N-representability conditions along a potential curve: starting from H₇²⁺ on a cubic lattice with spacing 0.80 Å

We compare three geometries.
A. H₇²⁺, on the sites (0,0,1), (0,0,2), (0,1,0), (0,1,1), (0,1,2), (1,1,0), (1,1,1) of a cubic lattice with spacing 0.80 Å.
B. H₇²⁺, on the sites (0,0,1), (0,0,2), (0,1,0), (0,1,1), (0,1,2), (1,1,0), (1,1,1) of a cubic lattice with spacing 1.20 Å.
C. H₇²⁺, on the sites (0,0,1), (0,0,2), (0,1,0), (0,1,1), (0,1,2), (1,1,0), (1,1,1) of a cubic lattice with spacing 2.25 Å.

We keep all 5 electrons, in 7 atom-centred combinations of ROHF/6-31G orbitals of the doublet. They are 1 = s(H1), 2 = s(H2), 3 = s(H3), 4 = s(H4), 5 = s(H5), 6 = s(H6), 7 = s(H7).

H = Σ h_pq E_pq + ½ Σ (pq|rs)(E_pq E_rs − δ_qr E_ps), where E_pq = a_p†a_q + b_p†b_q, and a and b annihilate up and down electrons. Our bounds are for this finite model, defined by these rounded integrals, with h_pq = h_qp, (pq|rs) = (qp|rs) = (rs|pq) and all others zero. Repulsion integrals under 10 were replaced by their mean field. All energies are in millihartree. H leaves out the nuclear repulsion, which changes with the geometry, so only the gaps can be compared between geometries. Each integral is given at A/B/C.
h11 = −2918/−2345/−1596, h22 = −2597/−2117/−1464, h33 = −2696/−2206/−1519, h44 = −3311/−2614/−1749, h55 = −2696/−2206/−1519, h66 = −2597/−2117/−1464, h77 = −2918/−2345/−1596, h12 = −379/−187/−45, h13 = −77/−43/−11, h14 = −404/−179/−41, h15 = 6/4/−3, h16 = −38/−13/−1, h17 = −87/−31/0, h23 = 52/19/5, h24 = −36/−3/−6, h25 = −376/−184/−36, h26 = −6/0/3, h27 = −38/−13/−1, h34 = −397/−193/−42, h35 = 107/37/10, h36 = −376/−184/−36, h37 = 6/4/−3, h45 = −397/−193/−42, h46 = −36/−3/−6, h47 = −404/−179/−41, h56 = 52/19/5, h57 = −77/−43/−11, h67 = −379/−187/−45
(11|11) = 889/771/646, (11|22) = 497/382/234, (11|33) = 411/296/167, (11|44) = 520/387/235, (11|55) = 373/278/166, (11|66) = 342/243/136, (11|77) = 396/288/166, (22|22) = 922/796/664, (22|33) = 262/187/106, (22|44) = 397/287/167, (22|55) = 503/383/237, (22|66) = 240/171/97, (22|77) = 342/243/136, (33|33) = 924/783/652, (33|44) = 534/398/235, (33|55) = 291/210/119, (33|66) = 503/383/237, (33|77) = 373/278/166, (44|44) = 1056/877/666, (44|55) = 534/398/235, (44|66) = 397/287/167, (44|77) = 520/387/235, (55|55) = 924/783/652, (55|66) = 262/187/106, (55|77) = 411/296/167, (66|66) = 922/796/664, (66|77) = 497/382/234, (77|77) = 889/771/646
(12|12) = 12/0/0, (14|14) = 15/0/0, (25|25) = 13/0/0, (34|34) = 13/0/0, (36|36) = 13/0/0, (45|45) = 13/0/0, (47|47) = 15/0/0, (67|67) = 12/0/0
(11|14) = 35/0/0, (11|15) = 21/11/0, (11|17) = 17/0/0, (11|24) = 15/0/0, (22|12) = 11/0/0, (22|13) = −10/0/0, (22|14) = 21/0/0, (22|15) = 15/0/0, (22|24) = 31/10/0, (22|25) = 17/0/−14, (33|34) = 18/0/0, (33|35) = 0/10/0, (33|36) = 14/0/−14, (33|37) = 33/14/0, (33|45) = −13/0/0, (33|46) = 10/0/0, (33|47) = 14/0/0, (44|14) = 14/0/−11, (44|15) = 22/0/0, (44|24) = 10/0/0, (44|34) = 0/0/−11, (44|35) = −14/0/0, (44|37) = 22/0/0, (44|45) = 0/0/−11, (44|46) = 10/0/0, (44|47) = 14/0/−11, (55|14) = 14/0/0, (55|15) = 33/14/0, (55|24) = 10/0/0, (55|25) = 14/0/−14, (55|34) = −13/0/0, (55|35) = 0/10/0, (55|45) = 18/0/0, (66|36) = 17/0/−14, (66|37) = 15/0/0, (66|46) = 31/10/0, (66|47) = 21/0/0, (66|57) = −10/0/0, (66|67) = 11/0/0, (77|17) = 17/0/0, (77|37) = 21/11/0, (77|46) = 15/0/0, (77|47) = 35/0/0

We want one set of conditions that bounds the energy E of the lowest doublet well at all three geometries. Which are needed where? The variational 2-RDM (two-electron reduced density matrix) lower bound, or bootstrap, is a semidefinite program. Its unknowns are the one- and two-body moments (expectation values), and it minimizes ⟨H⟩ under conditions that the true state meets. The moments that it finds, the minimizer, need not be those of any state. They can be taken real, and averaged over spin rotations. For an open shell, averaging over rotations makes the program smaller but the bound weaker. We start with the sum rules ⟨N⟩ = 5, ⟨E_pq N⟩ = 5⟨E_pq⟩ and ⟨S²⟩ = ¾, and with ⟨O†O⟩ ≥ 0 for every O that removes two electrons (the P condition), adds two (Q) or moves one (G). At each step we try further conditions, going on to larger ones, up to a limit, if none gains much. We shortlist them by their results, and from that list keep the cheapest that lowers the largest gap at least half as much as the best.

For orbital 1, say, α1 = a1†a1, β1 = b1†b1, α1′ = 1 − α1, n1 = E11, m1 = 2 − n1, q1 = n1 − 1, S1 is its spin, and s1 projects on single occupation. Numbers are computed in floating point unless they are called proved. Proved bounds are rounded outwards. Unproved energies and gains can be off by 1 in their last digit, as we round them so that they add up. Working uses the printed numbers, an expectation value given without working uses the unrounded moments, and a 0 may be a small number rounded.

The upper bounds come from trial states. Their main configurations are given as the number of electrons in each orbital, with their weights rounded down.
At A, the lowest doublet eigenvector is at −12700.173, with 1011101 3.2%, 1111001 2.9%, 1001111 2.9%, 1011110 2.6%, 0111101 2.6%, 1101011 2.4%.
At B, the lowest doublet eigenvector is at −9599.211, with 1011101 4.9%, 1111001 4.3%, 1001111 4.3%, 1011110 3.6%, 0111101 3.6%, 1101011 3.3%.
At C, the lowest doublet eigenvector is at −6251.907, with 1011101 15.5%, 1111001 9.8%, 1001111 9.8%, 1011110 7.1%, 0111101 7.1%, 1101011 5.9%.

Step 1. P, Q and G leave gaps of 26.050, 38.252 and 43.284.

We look at A. We show a few of the moments, rounded, in units of 10⁻³. We mostly pick ones that differ a lot from the trial state's, or that a test below depends on.
moment | meaning | trial state | minimizer
s1 | s(H1) singly occupied | 578 | 609
s4 | s(H4) singly occupied | 512 | 554
s7 | s(H7) singly occupied | 578 | 609
S1·S3 | spin correlation of s(H1) and s(H3) | −4 | −11
S5·S7 | spin correlation of s(H5) and s(H7) | −4 | −11
E43 | an electron from s(H3) to s(H4) | 364 | 365
E71 | an electron from s(H1) to s(H7) | −126 | −108
Against the trial state, the minimizer changes the terms of H that move no electrons by −47.79. Among the others, it saves most on moving an electron from s(H1) to s(H7) (−3.01).

We look at B.
moment | meaning | trial state | minimizer
s4 | s(H4) singly occupied | 555 | 620
S1·S5 | spin correlation of s(H1) and s(H5) | −12 | −29
S3·S7 | spin correlation of s(H3) and s(H7) | −12 | −29
E21 | an electron from s(H1) to s(H2) | 465 | 470
E71 | an electron from s(H1) to s(H7) | −131 | −98
Against the trial state, the minimizer changes the terms of H that move no electrons by −67.85. Among the others, it saves most on moving an electron from s(H1) to s(H7) (−2.07), then an electron from s(H1) to s(H2) (−1.71), then an electron from s(H6) to s(H7) (−1.71).

We look at C.
moment | meaning | trial state | minimizer
s2 | s(H2) singly occupied | 534 | 600
q1q2 | excess electrons in s(H1) times excess electrons in s(H2) | −4 | −41
S1·S3 | spin correlation of s(H1) and s(H3) | 48 | −14
S3·S5 | spin correlation of s(H3) and s(H5) | −66 | 9
E43 | an electron from s(H3) to s(H4) | 279 | 330
Against the trial state, the minimizer changes the terms of H that move no electrons by −34.75. Among the others, it saves most on moving an electron from s(H3) to s(H4) (−4.18), then an electron from s(H4) to s(H5) (−4.18), then an electron from s(H1) to s(H2) (−3.77).

To find the numbered tests, we scan thousands of simple inequalities at the minimizer, and pick a few that it breaks, favouring short ones with a large estimated gain.

(1) X = −q1 − q2, or 2 less the electrons in s(H1) and s(H2), takes integer values, so X² ≥ X.
⟨X⟩ = ⟨−q1 − q2⟩ = −(−233) − (−385) = 618
⟨X²⟩ = ⟨2 − s1 − s2 + 2 q1q2⟩ = 2000 − 749 − 600 + 2(−41) = 569
⟨½X(X − 1)⟩ = ½(569) − ½(618) = −24.5, which is impossible. The trial state gives 22.

Erdahl's T1 condition is ⟨O†O + OO†⟩ ≥ 0 for any sum O of products of three annihilators. The three-body terms cancel.
(2) This tests the amplitude for moving an electron from s(H1) to s(H2) with the T1 operators u = a1b1a2, v = a1a2b2 and w = a1b1a4, writing (u,v) for ⟨u†v + vu†⟩.
(u,u) = ⟨α1β1α2 + α1′β1′α2′⟩ = ⟨1 − α1 − β1 − α2 + α1β1 + α1α2 + β1α2⟩ = 1000 − 383 − 383 − 308 + 9 + 33 + 138 = 106
(v,v) = ⟨α1α2β2 + α1′α2′β2′⟩ = ⟨1 − α1 − α2 − β2 + α1α2 + α1β2 + α2β2⟩ = 1000 − 383 − 308 − 308 + 33 + 138 + 7 = 179
(w,w) = ⟨α1β1α4 + α1′β1′α4′⟩ = ⟨1 − α1 − β1 − α4 + α1β1 + α1α4 + β1α4⟩ = 1000 − 383 − 383 − 407 + 9 + 89 + 195 = 120
(u,v) = ⟨b2†b1 − b2†b1α1 − b2†b1α2⟩ = 202 − 30 − 24 = 148
(u,w) = ⟨−a4†a2 + a4†a2α1 + a4†a2β1⟩ = −77 + (−19) + 52 = −44
(v,w) = ⟨−a4†b1†b2a2⟩ = −10
For O = 3u − 2v + w, (O,O) = 9(106) + 4(179) + 120 − 12(148) + 6(−44) − 4(−10) = −210, which is impossible. The trial state gives 433.

T2 is like T1, but for products of a creator followed by two annihilators. Braces limit O to some orbitals. Three sets in braces give the orbitals for each of O's three factors. Doublet or quartet limits O to that spin. We can ask that a few orbitals have a positive reduced density matrix, with only the electron numbers and spins that the other orbitals can complete. Its higher moments are new unknowns, shared with any other condition on those orbitals.
A condition's cost is its number of Lagrange multipliers: one for an equation or inequality, and r(r + 1)/2 for each spin block with r rows, which makes 3724 for P, Q and G. Its gain is the rise in the bound when we add it and solve again.
To search for good orbitals for a type of condition, we estimate the gains of many choices at one geometry, solve with up to three of the most promising, and list the best at that geometry. Other candidates may just take the orbitals of a numbered test. In all we solve with 27 conditions, and list 11. From a long list like this one we also drop some at random, but never the best of all at that geometry.
condition | cost | gain at A | gain at B | gain at C | largest gap
density matrix of {1,2} | 15 | 0.000 | 0.000 | 0.690 | 42.594
(1) for every choice of orbitals | 21 | 0.000 | 0.000 | 2.142 | 41.142
T1 on {1,2,4} | 37 | 0.000 | 0.000 | 0.824 | 42.460
doublet T1 on {6}{3,4,7}{3,6,7} | 66 | 0.000 | 0.000 | 1.252 | 42.032
density matrix of {1,2,5} | 104 | 0.101 | 0.313 | 3.058 | 40.226
(2) for every choice of orbitals | 210 | 0.000 | 0.000 | 0.596 | 42.688
T1 on {1,2,4,5} | 220 | 0.213 | 1.078 | 2.804 | 40.480
doublet T1 on {1,2}{1,2,5}{2,4,5,6} | 300 | 0.443 | 1.863 | 2.175 | 41.109
density matrices of {1,2,4}, {1,2,5} and {3,6,7} | 312 | 0.201 | 0.580 | 7.386 | 37.672
quartet T1 | 630 | 0.646 | 0.764 | 0.404 | 42.880
T2 on {1,2,4,5}†{1,2,5}{1,2,5} | 744 | 0.000 | 0.000 | 0.492 | 42.792
We keep the density matrix of {1,2,5}, and the gaps become 25.949, 37.939 and 40.226.

Step 2. The largest gap is at C.
moment | meaning | trial state | minimizer
s6 | s(H6) singly occupied | 534 | 616
S1·S3 | spin correlation of s(H1) and s(H3) | 48 | −15
S3·S5 | spin correlation of s(H3) and s(H5) | −66 | 3
E54 | an electron from s(H4) to s(H5) | 279 | 335
E76m6 | an electron from s(H6) to s(H7), times holes in s(H6) | 307 | 352

(3) This tests the amplitude for moving an electron from s(H6) to s(H7) with the T1 operators u = a6a7b7, v = a6b6a7 and w = a4a7b7.
(u,u) = ⟨α6α7β7 + α6′α7′β7′⟩ = ⟨1 − α6 − α7 − β7 + α6α7 + α6β7 + α7β7⟩ = 99
(v,v) = ⟨α6β6α7 + α6′β6′α7′⟩ = ⟨1 − α6 − β6 − α7 + α6β6 + α6α7 + β6α7⟩ = 170
(w,w) = ⟨α4α7β7 + α4′α7′β7′⟩ = ⟨1 − α4 − α7 − β7 + α4α7 + α4β7 + α7β7⟩ = 111
(u,v) = ⟨b7†b6 − b7†b6α6 − b7†b6α7⟩ = 144
(u,w) = ⟨−a6†a4 + a6†a4α7 + a6†a4β7⟩ = −42
(v,w) = ⟨−a4†b7†b6a6⟩ = −10
For O = 3u − 2v + w, (O,O) = 9(99) + 4(170) + 111 − 12(144) + 6(−42) − 4(−10) = −258, which is impossible. The trial state gives 433. Mixing in 258/691 ≈ 37% of the trial state would repair it, so alone it can close at most that much of the gap.

(4) X = −q6 − q7, or 2 less the electrons in s(H6) and s(H7), takes integer values, so X² ≥ X.
⟨X⟩ = ⟨−q6 − q7⟩ = −(−368) − (−223) = 591
⟨X²⟩ = ⟨2 − s6 − s7 + 2 q6q7⟩ = 2000 − 616 − 758 + 2(−44) = 538
⟨½X(X − 1)⟩ = ½(538) − ½(591) = −26.5, which is impossible. The trial state gives 22.

T2′ extends T2 by letting each of its two squares add its own single annihilators, on any of the same orbitals, to O.
We solve with 16 conditions, and list 11.
condition | cost | gain at A | gain at B | gain at C | largest gap
(3) alone | 1 | 0.000 | 0.000 | 0.410 | 39.816
density matrix of {6,7} | 15 | 0.000 | 0.000 | 0.807 | 39.419
(3) for every choice of orbitals | 210 | 0.000 | 0.000 | 0.410 | 39.816
doublet T1 on {3,4,6,7} | 210 | 0.201 | 0.978 | 2.872 | 37.354
density matrices of {1,2,3}, {1,2,4} and {1,2,6} | 312 | 0.030 | 0.021 | 1.292 | 38.934
density matrices of {3,4,5}, {3,6,7} and {4,6,7} | 312 | 0.188 | 0.482 | 4.718 | 37.457
T2′ on {3,4,6}†{6,7}{4,6,7} | 573 | 0.000 | 0.000 | 0.963 | 39.263
quartet T1 | 630 | 0.660 | 0.782 | 0.298 | 39.928
T1 on {3,4,5,6,7} | 875 | 0.516 | 1.837 | 4.008 | 36.218
T2′ on {3,6,7}†{4,6,7}{3,4,6,7} | 1602 | 0.391 | 0.766 | 2.948 | 37.278
density matrices of {1,2,4,5} and {3,4,6,7} | 1694 | 4.574 | 11.060 | 22.893 | 26.879
We keep the density matrices of {1,2,4,5} and {3,4,6,7}, and the gaps become 21.375, 26.879 and 17.333.

Step 3. The largest gap is at B.
moment | meaning | trial state | minimizer
S1·S5 | spin correlation of s(H1) and s(H5) | −12 | −29
S1·S6 | spin correlation of s(H1) and s(H6) | −1 | 15
S2·S7 | spin correlation of s(H2) and s(H7) | −1 | 15
E41 | an electron from s(H1) to s(H4) | 447 | 451
E71 | an electron from s(H1) to s(H7) | −131 | −106

We solve with 18 conditions, and list 10.
condition | cost | gain at A | gain at B | gain at C | largest gap
density matrices of {1,2,3}, {1,2,6} and {1,4,7} | 312 | 0.049 | 0.111 | 0.070 | 26.768
density matrices of {1,2,3}, {1,2,6}, {1,2,7} and {1,4,7} | 416 | 0.049 | 0.111 | 0.071 | 26.768
quartet T1 | 630 | 0.649 | 0.607 | 0.411 | 26.272
density matrix of {1,3,4,5} | 847 | 0.990 | 1.659 | 1.192 | 25.220
doublet T1 on {1,4,5}{1,2,5,7}{2,4,5,6,7} | 1711 | 2.069 | 1.713 | 0.442 | 25.166
T1 on {1,2,4,5,6,7} | 2695 | 2.594 | 2.092 | 0.777 | 24.787
quartet T2 on {1,2,3,4,5,7} | 4095 | 2.184 | 2.859 | 1.653 | 24.020
T2′ on {1,3,4,5,7}†{1,3,4,5}{1,3,4,5} | 4560 | 0.338 | 0.813 | 0.313 | 26.066
all of T1 | 6958 | 8.657 | 8.980 | 3.170 | 17.899
T2′ on {1,2,3,4,5,6,7}†{3,4,5,7}{3,4,5,7} | 8904 | 3.564 | 4.646 | 1.646 | 22.233
We keep all of T1, and the gaps become 12.718, 17.899 and 14.163.

Step 4. The largest gap is at B.
moment | meaning | trial state | minimizer
S1·S5 | spin correlation of s(H1) and s(H5) | −12 | −22
S2·S6 | spin correlation of s(H2) and s(H6) | −97 | −82
S3·S7 | spin correlation of s(H3) and s(H7) | −12 | −22
E43 | an electron from s(H3) to s(H4) | 365 | 370
E54 | an electron from s(H4) to s(H5) | 365 | 370

We solve with 5 conditions, and list 4.
condition | cost | gain at A | gain at B | gain at C | largest gap
density matrices of {1,2,3}, {1,2,6}, {1,2,7} and {1,3,4} | 416 | 0.000 | 0.000 | 0.012 | 17.899
density matrices of {1,2,3}, {1,2,6}, {1,2,7} and {3,4,5} | 416 | 0.037 | 0.286 | 0.116 | 17.613
density matrix of {2,3,4,5} | 847 | 0.547 | 1.023 | 0.710 | 16.876
T2′ on {1,3,4,5,6}†{3,4,5,6,7}{3,4,5,6,7} | 10728 | 2.090 | 2.852 | 1.076 | 15.047
We keep T2′ on {1,3,4,5,6}†{3,4,5,6,7}{3,4,5,6,7}, and the gaps become 10.628, 15.047 and 13.087.

In one more step we find no promising test that differs much from the earlier ones. We solve with 5 conditions, but the one that we would keep lowers the largest gap by only 1%. We stop without it.

The non-parallelity error, the largest gap less the smallest, has gone from 17.234 to 4.419. For comparison, P, Q and G would leave 14.312, 22.316 and 29.630 with all of T1 at a cost of 6958, or 1.006, 4.031 and 14.413 with all of T2′ at a cost of 74781.

For the member of the multiplet with Sz = S, which S₊ annihilates, instead of the average over rotations, P, Q and G alone would cost 10675 and leave an energy gap of 13.090 at A, 22.859 at B and 35.460 at C.

For the conditions that we kept, the Lagrange multipliers write H as a constant plus terms with nonnegative expectation values (a sum-of-squares certificate, too long to print). Rounding them and the trial states, checking in exact arithmetic and rounding the result outwards proves −12710.803 ≤ E(A) ≤ −12700.173, −9614.258 ≤ E(B) ≤ −9599.210 and −6264.995 ≤ E(C) ≤ −6251.907.
Evaluating the certificate in the trial state shows where the remaining gap at B is, rounded so as to add up: 1.058 in P, 3.358 in G, 0.055 in the density matrix of {1,2,5}, 2.335 in the density matrices of {1,2,4,5} and {3,4,6,7}, 6.002 in all of T1 and 2.239 in T2′ on {1,3,4,5,6}†{3,4,5,6,7}{3,4,5,6,7}. The other condition has under 0.001.